Weighted Anderson clusters for the spin-(1, ½) Heisenberg zigzag ladder with unequal legs

Each cell n ∈ ℤ has spins aₙ and bₙ of lengths 1 and ½ (ħ = 1), and

H = Σₙ [−aₙ·bₙ − bₙ·aₙ₊₁ + 1.5 aₙ·aₙ₊₁ + 0.5 bₙ·bₙ₊₁].

Bound the ground-state energy per cell, e, by sharing each coupling among its copies in a finite cluster, equally and then optimally.

Gaps come from the printed, rounded bounds.

If the translates of K add up to H, then e is at least K's lowest level. All bounds are verified and rounded outwards. On the consecutive sites a₁, b₁, a₂, b₂ (written a₁…b₂), equal shares give

K = −(1/2) (a₁·b₁ + a₂·b₂) − b₁·a₂ + (3/2) a₁·a₂ + (1/2) b₁·b₂.

For total spin 0, with a₁ + b₁ of length ½ or 3/2, the matrix is [[−11/8, −√2], [−√2, −19/8]]. The sectors of K begin at −3.375 for total spin 0 (2 multiplets), −3.038 for 1 (4), −1.923 for 2 (3) and 0.625 for 3 (1). So e ≥ −3.375.

On a₁…a₃, equal shares give

K = −(1/2) (a₁·b₁ + a₂·b₂ + b₁·a₂ + b₂·a₃) + (3/4) (a₁·a₂ + a₂·a₃) + (1/2) b₁·b₂.

The sectors of K begin at −2.356 for total spin 0 (4 multiplets), −2.691 for 1 (9), −2.295 for 2 (8), −1.226 for 3 (4) and 0.625 for 4 (1). So e ≥ −2.691.

The lowest multiplet has ⟨a₁·b₁⟩ = 0.13 and ⟨a₂·b₂⟩ = −0.02; ⟨b₁·a₂⟩ = −0.02 and ⟨b₂·a₃⟩ = 0.13. To first order, moving part of a negative coupling to a copy with a lower mean raises the level. Optimizing and rounding gives

K = −0.25 a₁·b₁ − 0.75 a₂·b₂ − 0.75 b₁·a₂ − 0.25 b₂·a₃ + 0.75 a₁·a₂ + 0.75 a₂·a₃ + 0.5 b₁·b₂.

The sectors of K begin at −2.575 for total spin 0, −2.640 for 1, −2.234 for 2, −1.193 for 3 and 0.625 for 4. So e ≥ −2.640. This cluster's −2.636 in the table below uses the shares before rounding.

Matrix-product states of bond dimension χ give e ≤ −2.178 (χ = 2), −2.280 (χ = 4), −2.348 (χ = 8), −2.374 (χ = 16), −2.380 (χ = 32) and −2.381 (χ = 48). For 9 of the 15 clusters tried, picked by their results, the table has the lower bound with equal shares, that level's total spin, and the bound with optimized shares. A gap is the distance to −2.381 as a fraction of |e| ≈ 2.381.

cluster | spins | states | equal shares | total spin | gap | optimized | gap | time
a₁…b₂ | 4 | 36 | −3.375 | 0 | 42% | −3.375 | 42% | 0.01 s
a₁…a₃ | 5 | 108 | −2.691 | 1 | 13% | −2.636 | 11% | 0.02 s
a₁…b₃ | 6 | 216 | −2.644 | 3/2 | 11% | −2.558 | 7.4% | 0.05 s
a₁…a₄ | 7 | 648 | −2.615 | ½ | 9.8% | −2.535 | 6.5% | 0.09 s
a₁…b₄ | 8 | 1296 | −2.633 | 0 | 11% | −2.534 | 6.4% | 0.3 s
b₁…b₅ | 9 | 2592 | −2.650 | ½ | 11% | −2.521 | 5.9% | 0.4 s
a₁…a₅ | 9 | 3888 | −2.524 | 1 | 6.0% | −2.458 | 3.2% | 0.4 s
a₁…b₅ | 10 | 7776 | −2.528 | 3/2 | 6.2% | −2.448 | 2.8% | 1 s
b₁…b₆ | 11 | 15552 | −2.552 | 2 | 7.2% | −2.445 | 2.7% | 3 s

So −2.445 ≤ e ≤ −2.381. The lower bound comes from the row b₁…b₆, by a separate certificate that is not printed. The cluster b₁…b₅, which cuts a₁·b₁, a₁·a₂, b₀·b₁ on the left and b₅·a₆, a₅·a₆, b₅·b₆ on the right, leaves an optimized gap of 0.140, which is 1.8 times the 0.077 of a₁…a₅, which cuts b₀·a₁, a₀·a₁, b₀·b₁ on the left and a₅·b₅, a₅·a₆, b₄·b₅ on the right. On b₁…b₅ optimizing gains 0.129. With the rest kept equal, reweighting aₙ·bₙ and bₙ·aₙ₊₁ alone recovers 45% of the unrounded gain; aₙ·aₙ₊₁ alone, 32%; bₙ·bₙ₊₁ alone, 4% (separate gains need not add up).

On b₁…b₆, the rounded shares below, listed from left to right, prove e ≥ −2.448. This cluster's −2.445 in the table above uses the shares before rounding. At the optimum, some state of the lowest level gives all copies of a term one mean. The means are uncertified.

term | copies' means at equal shares | new shares | common mean at the optimum | trial state
aₙ·bₙ | 0.04, −0.03, 0.14, 0.03, 0.38 | −0.13, −0.3, −0.35, −0.2, −0.02 | 0.055 | 0.054
bₙ·aₙ₊₁ | 0.38, 0.03, 0.14, −0.03, 0.04 | −0.02, −0.2, −0.35, −0.3, −0.13 | 0.055 | 0.054
aₙ·aₙ₊₁ | −1.56, −1.31, −1.31, −1.56 | 0.25, 0.5, 0.5, 0.25 | −1.412 | −1.376
bₙ·bₙ₊₁ | −0.15, −0.65, −0.18, −0.65, −0.15 | 0.05, 0.12, 0.16, 0.12, 0.05 | −0.434 | −0.420

Periodic rings have the uncertified energies per cell −2.5261 for 4 cells (below [−2.445, −2.381]), −2.2751 for 5 (above) and −2.4253 for 6 (inside).

With coupling J on bₙ·bₙ₊₁, the cluster a₁…a₃ has these rounded best shares. The upper bounds use χ ≤ 16.

J | equal-share bound | shares of aₙ·bₙ | bₙ·aₙ₊₁ | aₙ·aₙ₊₁ | e ≥ | e ≤
0.25 | −2.515 | −0.35, −0.65 | −0.65, −0.35 | 0.75, 0.75 | −2.473 | −2.273
0.75 | −2.870 | −0.105, −0.895 | −0.895, −0.105 | 0.75, 0.75 | −2.815 | −2.478
1 | −3.052 | 0, −1 | −1, 0 | 0.75, 0.75 | −3 | −2.586
1.5 | −3.418 | 0, −1 | −1, 0 | 0.75, 0.75 | −3.375 | −2.800